Bounds on the magnetization curve of the spin-3/2 Heisenberg antiferromagnet on the bilayer triangular lattice, J = (1, 2/3)

Spins 3/2 sit on the infinite bilayer triangular lattice. Its 2D cell has two sites (A1, A2), and A1(1,0) is A1 shifted by (1,0) cells. Each cell's seven bonds form two symmetry classes:
class 1, J₁ = 1: A1–A1(1,0), A1–A1(0,1), A1–A1(1,−1), A2–A2(1,0), A2–A2(0,1), A2–A2(1,−1) (in a layer, making separate nets)
class 2, J₂ = 2/3: A1–A2 (rungs, making dimers)
H = Σ J Sᵢ·Sⱼ − h Σ Sᶻᵢ counts each bond once, with ħ = 1. Bound the ground-state energy per site e at every h ≥ 0, and the field h* at which all spins become polarized.

Decimal bounds and ranges are rounded outwards (lower ends down, upper ends up). Gaps come from the rounded bounds.

Let c₁, c₂ be the mean of ⟨S·S⟩ over each class, and m that of ⟨Sᶻ⟩. Then e = 3c₁ + (1/3)c₂ − hm. A piece with total spin T has Tᶻ ≤ T, so any rising line under its levels, plotted against T, is an operator inequality in Tᶻ. Averaged over the piece's symmetry copies, it holds for these means in any state. S₁, S₂, … are a piece's spins as listed, and a sum of spins shares its letter with its quantum number.

The bond A1–A1(1,0) has levels −15/4, −11/4, −3/4, 9/4 at T = 0, 1, 2, 3, so c₁ ≥ max[−15/4, 2m − 15/4, 4m − 19/4, 6m − 27/4].
The bond A1–A2 likewise gives c₂ ≥ max[−15/4, 2m − 15/4, 4m − 19/4, 6m − 27/4].
(a) On the triangle {A1, A1(1,0), A1(0,1)}, T = S₁+S₂+S₃ gives S₁·S₂ + S₁·S₃ + S₂·S₃ = (1/2)T(T+1) − 45/8. Its lowest level for each T is −21/4, −15/4, −5/4, 9/4, 27/4 at T = 1/2, 3/2, 5/2, 7/2, 9/2, and Tᶻ averages to 3m. So
  3c₁ ≥ max[−21/4, (9/2)m − 6, (15/2)m − 15/2, (21/2)m − 10, (27/2)m − 27/2].

Minimizing e under these, with c₁ ≤ 9/4, c₂ ≤ 9/4 and |m| ≤ 3/2, gives a broken line:
h | optimal c₁, c₂ | optimal m | e ≥
0 to 2/3 | −7/4, −15/4 | 0 | −13/2
2/3 to 31/6 | −7/4, −41/12 | 1/6 | −115/18 − (1/6)h
31/6 to 53/6 | −5/4, −11/4 | 1/2 | −14/3 − (1/2)h
53/6 to 71/6 | −5/12, −17/12 | 5/6 | −31/18 − (5/6)h
71/6 to 25/2 | 1/6, −3/4 | 1 | 1/4 − h
25/2 to 31/2 | 3/4, 1/4 | 7/6 | 7/3 − (7/6)h
above 31/2 | 9/4, 9/4 | 3/2 | 15/2 − (3/2)h
As e is concave in h, and its slope is at least −3/2, only the corners need proof, each by a positive combination of the inequalities. For example:
  h = 0: e = (1/3)c₂ + 3c₁ ≥ −5/4 − 21/4 = −13/2
  h = 53/6: e = (1/3)(c₂ − 4m) + (3/2)(2c₁ − 5m) ≥ −19/12 − 15/2 = −109/12
  h = 31/2: e = (1/3)(c₂ − 6m) + (3/2)(2c₁ − 9m) ≥ −9/4 − 27/2 = −63/4

Trial states give upper bounds. In the cone state the spins have azimuth 0° at A1, 180° at A2, advancing by 120° and 240° per cell along the axes, and one polar angle θ. So e ≤ −(33/8) sin²θ + (15/2) cos²θ − (3/2)h cos θ, which is least at cos θ = (2/31)h, up to 1.
State 1 has all spins up: c₁ = 9/4, c₂ = 9/4 and m = 3/2, so e ≤ 15/2 − (3/2)h.

The pieces are added one at a time below. Gaps are relative to 4.125, the size of the trial energy at h = 0. The last column is what the inequalities allow once e is at most the trial energy, before that is rounded.
h | e ≥ from bonds | with (a) | e ≤ | gap | m over its saturated value
0 | −12.500 | −6.500 | −4.125 (cone) | 58% | ≤ 0.38
2.5 | −12.500 | −6.806 | −4.427 (cone) | 58% | ≤ 0.50
5 | −12.500 | −7.223 | −5.334 (cone) | 46% | ≤ 0.61
7.5 | −12.917 | −8.417 | −6.846 (cone) | 38% | 0.03 to 0.73
10 | −14.167 | −10.056 | −8.963 (cone) | 26% | 0.23 to 0.83
12.5 | −15.417 | −12.250 | −11.685 (cone) | 14% | 0.47 to 0.91
15 | −17.500 | −15.167 | −15.012 (cone) | 3.8% | 0.73 to 0.99

Above h = 31/2 the lower bound equals the polarized state's energy, so h* ≤ 31/2 = 15.5. The cone is lower than that state up to h = 31/2. So h* = 31/2 exactly.